Weighted clusters for the SU(3) Heisenberg model on a four-coordinated tetragonal net, J = (0.4, 1, 0.5)

SU(3) spins, each with three colours, sit on an infinite four-coordinated tetragonal net. Its 3D cell has eight sites (A1 to A8), and A7(0,0,−1) is A7 shifted by (0,0,−1) cells. Each cell's 16 bonds form three symmetry classes:
class 1, J₁ = 0.4: A1–A7, A1–A7(0,0,−1), A2–A3, A2–A3(0,0,−1), A4–A8, A4–A8(0,0,1), A5–A6, A5–A6(0,0,1) (making chains)
class 2, J₂ = 1: A1–A2, A3–A7, A4–A5, A6–A8 (making dimers)
class 3, J₃ = 0.5: A1–A8(0,−1,0), A2–A4, A3–A5(1,0,0), A6–A7(−1,1,0) (making dimers)
H = Σ J Pᵢⱼ counts each bond once. Pᵢⱼ swaps two sites' colours. Bound the ground-state energy per site, e.

Bounds are rounded outwards (lower ones down, upper ones up). Unless stated otherwise, gaps and percentages come from the printed numbers.

Let p₁, p₂, p₃ be the means of ⟨P⟩ over each class. Then e = 0.4 p₁ + 0.5 p₂ + 0.25 p₃. The contents of Young diagrams with at most three rows show p₂ ≥ −1 on a bond, p₁ + p₂ + p₃ ≥ −2 on a three-arm star (A1, A2, A7, A8(0,−1,0)) and 2p₁ + p₂ + p₃ ≥ −2 on a four-arm star (A1, A2, A7, A7(0,0,−1), A8(0,−1,0)). Multiplying by 0.25, 0.1 and 0.15 and summing gives e ≥ −0.7500.

Any state bounds e from above. These repeat a unit along the given cell vectors, perhaps with commuting or disjoint gates on top, so that interval arithmetic can evaluate them on the infinite lattice.
optimized unit | repeated by | e ≤
eight unentangled spins | (1,0,0) (0,1,0) (0,0,1) | 10⁻⁶
four 6-site clusters | (1,0,0) (0,1,2) (0,1,−1) | −0.3851
four 6-site clusters joined by twelve 2-site gates | (1,0,0) (0,1,2) (0,1,−1) | −0.4167

For Anderson's cluster bound, spread one cell's total couplings, 3.2 for p₁, 4 for p₂ and 2 for p₃, over the matching terms in a cluster, to make an operator W. Averaged over its symmetry copies, ⟨W⟩ = 8e in the ground state, so e ≥ λ/8 for its lowest eigenvalue λ. The weights can be tuned, and other terms added with weights that cancel over equivalent places, since neither changes that average. These are four of 28 clusters tried with tuned weights, each the best trade-off of bound and simplicity in its size range, except III, picked as a weaker contrast:
I, A1 with its four neighbours and two further sites: A1, A2, A8(0,−1,0), A7, A7(0,0,−1), A3, A3(0,0,−1)
II, A1 with its four neighbours and four further sites: A1, A2, A8(0,−1,0), A6(0,−1,0), A4, A7, A7(0,0,−1), A3, A3(0,0,−1)
III, a hexagon with three of its twelve neighbours: A1, A7, A1(0,0,1), A8(0,−1,1), A4(0,−1,0), A8(0,−1,0), A3, A2, A2(0,0,1)
IV, A1 with its four neighbours and six further sites: A1, A2, A8(0,−1,0), A6(0,−1,0), A4, A7, A7(0,0,−1), A3, A3(0,0,−1), A4(0,−1,0), A4(0,−1,−1)

The table has certified lower bounds on e, with the number of free weights in brackets. The gap is from a row's best bound to the best trial state's energy, relative to 0.8000, that state's depth below the infinite-temperature energy 23/60.
cluster | sites | bonds by class | equal weights | tuned weights | added pair terms | added three-site terms | gap | seconds
I | 7 | 4+3+1 | −0.6925 | −0.6686 (2) | −0.6672 (4) | −0.6668 (11) | 31% | 0.5
II | 9 | 4+4+2 | −0.6399 | −0.5659 (4) | −0.5602 (10) | −0.5543 (30) | 17% | 3
III | 9 | 6+3+2 | −0.7342 | −0.6789 (3) | −0.6787 (7) | −0.6741 (20) | 32% | 1
IV | 11 | 6+4+2 | −0.6398 | −0.5613 (5) | −0.5463 (15) | not run | 16% | 13
On IV, tuned weights close 35% of the gap from −0.6398 and added pair terms 6.7%. The 7 sites of I beat the 9 of III by 0.0073.

Number the sites of IV from 1 to 11. Each row's terms share its weight evenly.
for | terms | equal weight | mean in a ground state of that W | tuned weight
p₁ | 1–6, 1–7 | 16/15 | −0.061 | 1.59
p₁ | 2–8, 2–9 | 16/15 | 0.047 | 1.27
p₁ | 3–10, 3–11 | 16/15 | −0.416 | 0.34
p₂ | 1–2 | 1 | −0.758 | 2.56
p₂ | 3–4 | 1 | −0.924 | 0.83
p₂ | 6–8, 7–9 | 2 | −0.909 | 0.61
p₃ | 1–3 | 1 | −0.206 | 1.56
p₃ | 2–5 | 1 | −0.953 | 0.44
Equal weights let p₃ be −0.953 on 2–5 but −0.206 on the equivalent 1–3. Tuning gives these two terms the weights 0.44 and 1.6, and both means become −0.576 in a mixture of the tuned W's lowest states. For the Young diagrams [4,4,3], [5,3,3], [5,4,2], [6,3,2], [6,4,1], W's lowest levels are −4.4902, −4.4807, −4.4708, −4.4427, −4.3256, and no other sector goes below the least of them. With these rounded weights, interval Cholesky factorization proves W ≥ −4.4903, so e ≥ −0.5613.

That optimum still tells apart operators that the lattice makes equivalent. Added terms equalize the sets (a), (b) and (c) in turn, each the best of up to four tried, using six of the ten further free weights.
set | added terms | mean just before its turn | weight
(a) | P on 1–8, 1–9 | 0.475 | 0.12
(a) | P on 2–6, 2–7 | 0.477 | −0.02
(a) | P on 4–10, 4–11 | −0.405 | −0.1
(b) | P on 1–10, 1–11 | 0.430 | 0.15
(b) | P on 3–6, 3–7 | 0.370 | −0.02
(b) | P on 5–8, 5–9 | 0.006 | −0.13
(c) | P on 1–4 | 0.087 | 0.16
(c) | P on 1–5 | −0.037 | −0.11
(c) | P on 2–3 | −0.003 | −0.05
The eight earlier weights are now 1.57, 1.11, 0.52, 2.71, 0.74, 0.55, 1.3, 0.7. With this rounding, W ≥ −4.3737, so e ≥ −0.5468, a gain of 0.0145. With unrounded weights, the three steps bring 76%, 16% and 8% of the gain. The table's −0.5463 comes from a separate certificate, with all 15 free weights tuned to seven decimals.

The best lower bound is the table's entry for IV with added pair terms, whose certificate isn't printed. So −0.5463 ≤ e ≤ −0.4167, which is 0.4167 to 0.5463 below the unentangled state's 0.
uncertified mean | optimum of cluster IV | best trial state | difference × coefficient in e
p₁ | −0.0599 | 0.1085 | 0.0674
p₂ | −0.7756 | −0.8598 | −0.0421
p₃ | −0.5381 | −0.1212 | 0.1042
The last column adds up to 0.1295, which differs from cluster IV's gap of 0.1296 owing to rounding.

Retuning cluster II, without added terms, at other values of J₁ gives these bounds, beside its uncertified means:
J₁ | e ≥ | p₁ | p₂ | p₃
−0.2 | −0.7006 | 0.65 | −0.84 | −0.59
0 | −0.5924 | 0.34 | −0.88 | −0.61
0.2 | −0.5619 | 0.06 | −0.85 | −0.60
0.6 | −0.6250 | −0.50 | −0.38 | −0.53
0.8 | −0.7413 | −0.69 | −0.21 | −0.32
1.2 | −1.0737 | −0.90 | −0.004 | 0.03
Used as a trial state at another J₁, the original ground state has energy e + (p₁)(J₁ − 0.4), which can't be below that row's bound. Since e ≤ −0.4167, J₁ = 0.8 gives p₁ ≥ (−0.7413 + 0.4167)/0.4 ≥ −0.812 and J₁ = 0 gives p₁ ≤ (−0.5924 + 0.4167)/(−0.4) ≤ 0.440.